Gap of an XYZ ferromagnet at its factorizing field on the anisotropic triangular lattice

Spins ½ sit on the anisotropic triangular lattice (each site has 4 slanted bonds and 2 horizontal bonds). H sums a term h over the bonds: P + 2Q on slanted bonds and 2P + 2Q on horizontal bonds, where P projects on |↑↑⟩ − 2|↓↓⟩ and Q on the singlet. Bound the least nonzero level Δ in the limit of large tori.

All bounds are rounded outwards (lower ones down, upper ones up). The percentage width comes from the printed bounds.

In Pauli matrices, h = 3/4 − (7/10)XX′ − (3/10)YY′ − (1/4)ZZ′ − (3/20)(Z + Z′) on slanted bonds and h = 1 − (9/10)XX′ − (1/10)YY′ − (3/10)(Z + Z′) on horizontal bonds. The two uniform products of |↑⟩ ± (√2/2)|↓⟩ have zero energy, and overlap by 1/3 per site.

Upper bounds. Call one ground state's spin 0 and the orthogonal spin 1. Then h on slanted bonds gives 01 the energy 7/5 and 11 the energy 1/5, with amplitude −3/5 for 01 ↔ 10 and −√2/5 for 01 ↔ 11; h on horizontal bonds gives 01 the energy 9/5 and 11 the energy 2/5, with amplitude −1/5 for 01 ↔ 10 and −2√2/5 for 01 ↔ 11. Waves of a few flips become orthogonal to both ground states on large tori. One flip spread evenly over all sites costs 4 × 4/5 + 2 × 8/5 = 32/5. The normalized uniform waves of one flip, two on slanted bonds and two on horizontal bonds have the matrix [[32/5,−4/5,−4√2/5], [−4/5,77/5,−6√2/5], [−4√2/5,−6√2/5,76/5]], whose lowest level gives Δ ≤ 6.15. Bloch waves of all configurations within 1, 2 moves of one flip (4, 21 per cell, 0.05 s) give 6.15, 6.12, and 95.6% of the best one's weight is on single flips. Allowing up to 5 moves gains nothing in the first 3 digits.

Lower bounds come from H² ≥ γH. In H², products of disjoint bonds are ≥ 0, and adjacent ones obey {h,h′} ≥ −c(h + h′), with c set by the worse parity sector of three spins:
horizontal then horizontal, on ↑↑↑, ↓↓↑, ↓↑↓, ↑↓↓: h + h′ = [[4,−4,0,−4], [−4,13,−5,0], [0,−5,10,−5], [−4,0,−5,13]]/5, {h,h′} = [[8,−28,40,−28], [−28,80,−65,41], [40,−65,50,−65], [−28,41,−65,80]]/25, c = 3/5
horizontal then slanted, on ↓↑↑, ↑↓↑, ↑↑↓, ↓↓↓: h + h′ = [[6,−5,0,−2], [−5,10,−5,0], [0,−5,7,−4], [−2,0,−4,12]]/5, {h,h′} = [[10,−30,33,−26], [−30,50,−35,30], [33,−35,20,−36], [−26,30,−36,64]]/25, c = 0.5931 ≤ 0.594
slanted then slanted, on ↓↑↑, ↑↓↑, ↑↑↓, ↓↓↓: h + h′ = [[6,−5,0,−2], [−5,10,−5,0], [0,−5,6,−2], [−2,0,−2,8]]/5, {h,h′} = [[10,−30,29,−18], [−30,50,−30,20], [29,−30,10,−18], [−18,20,−18,32]]/25, c = 19/30
Also h ≤ h² ≤ 2h on slanted bonds and h² = 2h on horizontal bonds. So the weakest bonds, the slanted ones, are left with γ = 1 − 6 × 19/30 − 4 × 0.594 ≈ −5.2, which proves nothing.

Knabe's argument squares the star of bonds at each site, which counts each adjacent pair once and each h² twice. The star of 6 has gap ≥ 1.157. Then each bond is left with γ = 1.157 + 1.157 − 2, and Δ ≥ 0.314.
The triangles of bonds have gap (31 − √177)/10 ≥ 1.769. Square each instead, correct the count of h², and pay c for the adjacent pairs left over. Then the weakest bonds, the slanted ones, are left with γ = 2 × 1.769 − 2 − 4 × 19/30 − 2 × 0.594 ≈ −2.2, which proves nothing.

A semidefinite program instead splits H² − γH, sharing out its nearby products and each P and Q among clusters so that every cluster's operator is ≥ 0:
clusters added | shapes so far | unknown weights | Δ ≥ | seconds
three connected sites | 5 | 14 | 0.00506 | 0.04
a site with its neighbours and all their mutual bonds | 6 | 43 | 4.99 | 0.2
all connected sets of 4 | 22 | 183 | 4.99 | 0.3
all connected sets of 5 | 77 | 1054 | 5.55 | 3
Without the products of disjoint bonds, the last row would give 2.06.

So 5.55 ≤ Δ ≤ 6.12, a width of 9.3% of the upper bound.